Order of two Bloch levels at Γ in a square lattice with plane group p4gm

A particle in the infinite continuum has H = −∇² + V, with

V = 0.6 C₁ − 0.5 C₂
C₁ = sin 2x sin y − sin x sin 2y
C₂ = cos 3x cos y + cos x cos 3y

Lengths are in units of a/2π and energies of (2πħ/a)²/2m, for a square of side a. Reciprocal vectors G = (h, j) have integer entries, and |G|² = h² + j².

At Bloch vector k = (0, 0), sector A is even under (x, y) → (−y + π, −x + π), and odd under (−x + π, y + π). Sector B is odd under (−y + π, −x + π) and (−x, −y). Bound their lowest levels, E_A and E_B, and Δ = E_B − E_A.

Bounds are rounded outwards (lower ones down, upper ones up). Percentages and bounds on Δ come from the printed numbers.

Term by term V ≥ −(0.6×2 + 0.5×2) = −2.2, and subdividing the cell proves V ≥ v = −1.49.

Sector A has symmetrized waves of kinetic energy 1, 2, 5, …, of which nine are needed.

function | kinetic energy t | mean square
f₁ = cos x − cos y | 1 | 1
f₂ = sin x sin y | 2 | 1/4
f₃ = cos 2x cos y − cos x cos 2y | 5 | 1/2
f₄ = sin 2x sin 2y | 8 | 1/4
f₅ = cos 3x − cos 3y | 9 | 1
f₆ = sin 3x sin y + sin x sin 3y | 10 | 1/2
f₇ = cos 3x cos 2y − cos 2x cos 3y | 13 | 1/2
f₈ = cos 4x cos y − cos x cos 4y | 17 | 1/2
f₉ = sin 4x sin 2y + sin 2x sin 4y | 20 | 1/2

C₁f₁ = f₂ − f₄ + (1/2) f₆
C₂f₁ = (1/2) f₃ − (1/2) f₅ − (1/2) f₇ + (1/2) f₈
Vf₁ = 0.6 f₂ − 0.25 f₃ − 0.6 f₄ + 0.25 f₅ + 0.3 f₆ + 0.25 f₇ − 0.25 f₈
C₁f₂ = (1/4) f₁ + (1/4) f₃ − (1/4) f₅ + (1/4) f₇
C₂f₂ = −(1/2) f₄ + (1/4) f₉
Vf₂ = 0.15 f₁ + 0.15 f₃ + 0.25 f₄ − 0.15 f₅ + 0.15 f₇ − 0.125 f₉

So f₁ has energy θ = 1, and squared couplings (after normalization) w₂ = 0.6²/4 = 0.09, w₃ = 0.25²/2 = 0.03125, w₄ = 0.6²/4 = 0.09, w₅ = 0.25² = 0.0625, w₆ = 0.3²/2 = 0.045, w₇ = 0.25²/2 = 0.03125 and w₈ = 0.25²/2 = 0.03125. Orthogonal to f₁ and f₂, H ≥ t + v ≥ 5 − 1.49 = 3.51. So E = 0.85 is a lower bound if the Schur complement of H − E on f₁ and f₂ is nonnegative. Each other function lowers that by at most the product of its couplings over t + v − E, which leaves [[a, b], [b, c]], with
a = 0.15 − 0.03125/2.66 − 0.09/5.66 − 0.0625/6.66 − 0.045/7.66 − 0.03125/10.66 − 0.03125/14.66 ≥ 0.102
c = 0.2875 − 0.01125/2.66 − 0.015625/5.66 − 0.0225/6.66 − 0.01125/10.66 − 0.0078125/17.66 ≥ 0.2756
|b| = |0.15 + 0.01875/2.66 + 0.0375/5.66 + 0.0375/6.66 − 0.01875/10.66| ≤ 0.1676
As a > 0 and ac ≥ b², E_A ≥ 0.85. From above, f₁ + u f₂ has energy (1 + 0.3 u + 0.5 u²)/(1 + 0.25 u²), and u = −0.55 gives E_A ≤ 0.917.

Sector B starts at t = 1, 2, 4, …, of which 15 are needed.

function | t | mean square
g₁ = sin x − sin y | 1 | 1
g₂ = sin(x + y) | 2 | 1/2
g₃ = sin 2x + sin 2y | 4 | 1
g₄ = sin(2x + y) − sin(x + 2y) | 5 | 1
g₅ = sin(2x − y) + sin(x − 2y) | 5 | 1
g₆ = sin(2x + 2y) | 8 | 1/2
g₇ = sin 3x − sin 3y | 9 | 1
g₈ = sin(3x + y) + sin(x + 3y) | 10 | 1
g₉ = sin(3x − y) − sin(x − 3y) | 10 | 1
g₁₀ = sin(3x + 2y) − sin(2x + 3y) | 13 | 1
g₁₁ = sin(3x − 2y) + sin(2x − 3y) | 13 | 1
g₁₂ = sin 4x + sin 4y | 16 | 1
g₁₃ = sin(4x + y) − sin(x + 4y) | 17 | 1
g₁₄ = sin(4x − y) + sin(x − 4y) | 17 | 1
g₁₅ = sin(4x + 2y) + sin(2x + 4y) | 20 | 1

C₁g₁ = (1/2) g₂ − (1/2) g₃ + (1/2) g₆ − (1/4) g₈ + (1/4) g₉
C₂g₁ = −(1/4) g₄ − (1/4) g₅ − (1/4) g₁₀ + (1/4) g₁₁ + (1/4) g₁₃ + (1/4) g₁₄
Vg₁ = 0.3 g₂ − 0.3 g₃ + 0.125 g₄ + 0.125 g₅ + 0.3 g₆ − 0.15 g₈ + 0.15 g₉ + 0.125 g₁₀ − 0.125 g₁₁ − 0.125 g₁₃ − 0.125 g₁₄
C₁g₂ = (1/4) g₁ − (1/4) g₅ + (1/4) g₇ − (1/4) g₁₀
C₂g₂ = −(1/4) g₃ + (1/4) g₁₂ + (1/4) g₁₅
Vg₂ = 0.15 g₁ + 0.125 g₃ − 0.15 g₅ + 0.15 g₇ − 0.15 g₁₀ − 0.125 g₁₂ − 0.125 g₁₅

Here θ = 1, and w₂ = 0.3²/2 = 0.045, w₃ = 0.3² = 0.09, w₄ = 0.125² = 0.015625, w₅ = 0.125² = 0.015625, w₆ = 0.3²/2 = 0.045, w₈ = 0.15² = 0.0225, w₉ = 0.15² = 0.0225, w₁₀ = 0.125² = 0.015625, w₁₁ = 0.125² = 0.015625, w₁₃ = 0.125² = 0.015625 and w₁₄ = 0.125² = 0.015625. Keeping g₁ and g₂, with E = 0.854 below 4 − 1.49:
a = 0.146 − 0.09/1.656 − 0.03125/2.656 − 0.045/5.656 − 0.045/7.656 − 0.03125/10.656 − 0.03125/14.656 ≥ 0.0609
c = 0.573 − 0.015625/1.656 − 0.0225/2.656 − 0.0225/6.656 − 0.0225/10.656 − 0.015625/13.656 − 0.015625/17.656 ≥ 0.5475
|b| = |0.15 + 0.0375/1.656 + 0.01875/2.656 + 0.01875/10.656| ≤ 0.1815
As a > 0 and ac ≥ b², E_B ≥ 0.854. From above, g₁ + u g₂ has energy (1 + 0.3 u + u²)/(1 + 0.5 u²), and u = −0.29 gives E_B ≤ 0.957.

So far −0.063 ≤ Δ ≤ 0.107, which leaves the order open. Now let P project on a sector's n functions of least kinetic energy, listed above or not. Ritz's upper bound ignores the rest. Schur's lower bound keeps the couplings to them, but lowers V to −1.49 among them. Aronszajn's lowers W = V + 1.49 ≥ 0 to WP(PWP)⁻¹PW, and also bounds the second level, which Temple's inequality needs.

sector | n | Ritz (upper) | Schur | Aronszajn | Temple | (upper − best lower)/splitting | time
A | 1 | 1.00 | 0.35 | 0.41 | −2.56 | 2422% | 3 ms
A | 3 | 0.905 | 0.858 | 0.860 | 0.631 | 185% | 3 ms
A | 7 | 0.8673 | 0.8647 | 0.8648 | 0.8362 | 10% | 3 ms
A | 16 | 0.8649905 | 0.8649872 | 0.8649872 | 0.8648948 | 0.014% | 3 ms
A | 36 | 0.86498740 | 0.86498739 | 0.86498739 | 0.86498739 | 4.1×10⁻⁵% | 6 ms
B | 1 | 1.00 | 0.42 | 0.45 | −789.16 | 2258% | 4 ms
B | 3 | 0.922 | 0.879 | 0.882 | 0.705 | 164% | 3 ms
B | 7 | 0.903 | 0.887 | 0.888 | 0.769 | 62% | 4 ms
B | 17 | 0.889386 | 0.889347 | 0.889348 | 0.888549 | 0.16% | 4 ms
B | 40 | 0.88934967 | 0.88934961 | 0.88934961 | 0.88934759 | 0.00025% | 6 ms

Hence 0.02436221 ≤ Δ ≤ 0.02436228, and A is lower. Among all the levels at this k (uncertified), E_A is band 2 and E_B is shared by bands 3 and 4.

First-order perturbation theory gives Δ = 0, missing the splitting. Second order gives 1 − 0.09/1 − 0.03125/4 − 0.09/7 − 0.0625/8 − 0.045/9 − 0.03125/12 − 0.03125/16 ≈ 0.8720 for A, which is provably too high, by about 29% of |Δ|. For B it gives 1 − 0.045/1 − 0.09/3 − 0.03125/4 − 0.045/7 − 0.045/9 − 0.03125/12 − 0.03125/16 ≈ 0.9012, which is provably too high, by about 49% of |Δ|.

Against E_B ≈ 0.88935, at n = 7 the Ritz value, 0.90260, is 0.01325 too high and the Schur bound, 0.88757, is 0.00178 too low. The omitted part of the state has mean kinetic energy 12 and mean potential −0.3 (uncertified), where the bound assumes −1.49. Giving every omitted function the least of their kinetic energies, 10, makes the Schur bound 0.88324, which multiplies its error by 3.4. Using the floor −2.2 instead makes the Schur bound 0.88631, which multiplies its error by 1.7.